Stretching zero-point energy of the cyanomethyl anion

Consider the 4 bonds of the cyanomethyl anion (SMILES [CH2-]C#N), leaving out all other motion: 1 is C–C (1.394 Å, a = 1.95 Å⁻¹); 2 is C–N (1.185 Å, a = 2.21 Å⁻¹); 3 and 4 are C–H (1.097 Å, a = 1.98 Å⁻¹). With Δrᵢ a bond's extension and aᵢ its Morse parameter, let xᵢ = aᵢΔrᵢ ∈ ℝ, pᵢ = −i∂/∂xᵢ and yᵢ = 1 − exp(−xᵢ). Wilson's kinetic matrix and B3LYP/def2-SVPD force constants, rounded and without couplings under 0.4%, give symmetric matrices g and f. In cm⁻¹, H = p·gp + y·fy, with

p·gp = 10.7p₁² + 12.7p₂² + 71.1(p₃² + p₄²) − 12p₁p₂ − 4.8(p₁p₃ + p₁p₄) − 4.5p₃p₄,
y·fy = 45600y₁² + 86200y₂² + 34300(y₃² + y₄²) + 9600y₁y₂ + 1200(y₁y₃ + y₁y₄) + 640y₃y₄.

Bound its lowest eigenvalue E. All claims are about this model, not about experiment.

Bounds, including any figure marked "at least", are rounded outwards (lower ones down, upper ones up); within lower bounds, ε and d·η/2 are rounded up, and the bonds' energies down, while the full N is shrunk slightly. The percentages below come from the printed numbers.

Uncoupled, each bond would be a Morse oscillator with energy √(gᵢᵢfᵢᵢ) − gᵢᵢ/4, in all 695.838 + 1043.123 + 2·1543.868 = 4826.697. Since |2gᵢⱼpᵢpⱼ| ≤ ε(gᵢᵢpᵢ² + gⱼⱼpⱼ²) for ε = |gᵢⱼ|/√(gᵢᵢgⱼⱼ), and likewise for f, paying for the cross terms leaves the shares (0.309, 0.485, 0.88, 0.88) of the gᵢᵢ and (0.891, 0.923, 0.974, 0.974) of the fᵢᵢ. So E ≥ 365.68 + 698.5 + 2·1430.13 = 3924.44, and with one quantum in bond 1 the next level is at least 4650.86.

Completing a square with any vector field F(x) gives p·gp ≥ div F − F·g⁻¹F. Take F = N(y − η) for a matrix N with diagonal d, so that div F = Σdᵢ(1 − yᵢ), and put η = f⁻¹d/2. What remains is a quadratic form, and

E ≥ tr N − d·η/2 whenever f − Nᵀg⁻¹N ⪰ 0.

For N = diag(401.3, 759.6, 1483.7, 1483.7) that matrix has the pivots 24700, 16200, 1990, 5.11, and E ≥ 4128.3 − 33.99. The choice N = √(gf) makes the matrix vanish. Its trace is half the sum of the harmonic frequencies 1128.3, 2189.5, 3089.4, 3157.5, which before their rounding is at least 4782.36. It has d = (646.56, 1014.85, 1560.48, 1560.48) and η = (0.00591, 0.00556, 0.0224, 0.0224), whose unrounded values give d·η/2 ≤ 39.75. A rounded version that passes the test exactly is N = [646.55, −280.73, −35.44, −35.44; −128.11, 1014.84, −3.18, −3.18; −31.59, −7.97, 1560.46, −18.27; −31.59, −7.97, −18.27, 1560.46], which gives 4742.57.

From above, take the product of exp(−bᵢ(1 − mᵢ)xᵢ + bᵢyᵢ), with b = (65.28, 82.39, 21.96, 21.96) and means ⟨y⟩ = m = (0.00647, 0.00571, 0.0224, 0.0224). Its energy is 2393.56 (kinetic) + 2394.08 (variances) + 40.16 (m·fm). Ritz's method multiplies it by polynomials in y. Each distance below is to the best opposite bound, 4742.61 or 4742.87, relative to the anharmonic correction 39.75.

method | bound | distance | time
N diagonal | ≥ 4094.31 | 1630% | 40 ms
N on bonds that meet (12 entries) | ≥ 4740.2 | 6.7% | 30 ms
N full (16 entries) | ≥ 4742.61 | 0.65% | 6 ms
degree 0 (1 function) | ≤ 4827.9 | 215% | 30 ms
degree 2 (15 functions) | ≤ 4747.9 | 13% | 30 ms
degree 4 (70 functions) | ≤ 4743.22 | 1.5% | 30 ms
degree 6 (210 functions) | ≤ 4742.90 | 0.73% | 40 ms
degree 8 (495 functions) | ≤ 4742.87 | 0.65% | 40 ms

Temple's inequality cannot start, since 4650.86 is 92.0 below the trial energy. So 4742.61 ≤ E ≤ 4742.87 for the cyanomethyl anion, and the uncoupled value is too high by at least 83.

Forcing some entries of N to zero, and maximizing its trace again, shows what the 4 kinds of pair with the largest |NᵢⱼNⱼᵢ| are worth; the loss is the fall in the lower bound. Couplings are relative to the geometric mean of the diagonal, and the correlation of the y's is the Ritz state's.

pairs | bonds | in g | in f | correlation | loss
(1,2) | C–C, C–N | −0.515 | 0.077 | −0.306 | 400
(1,3) (1,4) | C–C, C–H | −0.087 | 0.015 | −0.049 | 74
(3,4) | C–H, C–H | −0.032 | 0.009 | −0.020 | 35
(2,3) (2,4) | C–N, C–H | 0 | 0 | −0.001 | 2.4

For other masses, recalculate the full N, and the Ritz value at degree 8 with b and m adapted to the new g. A deuteron on bond 3 makes g₃₃ = 38.34 and 4333.77 ≤ E ≤ 4334.03.

Gaps and ratios use the printed bounds unless stated. Intermediate decimals and uncertified values are each rounded from full precision. The final lower bound is that of the full N, kept to eight decimals. The rounded N that is printed proves less.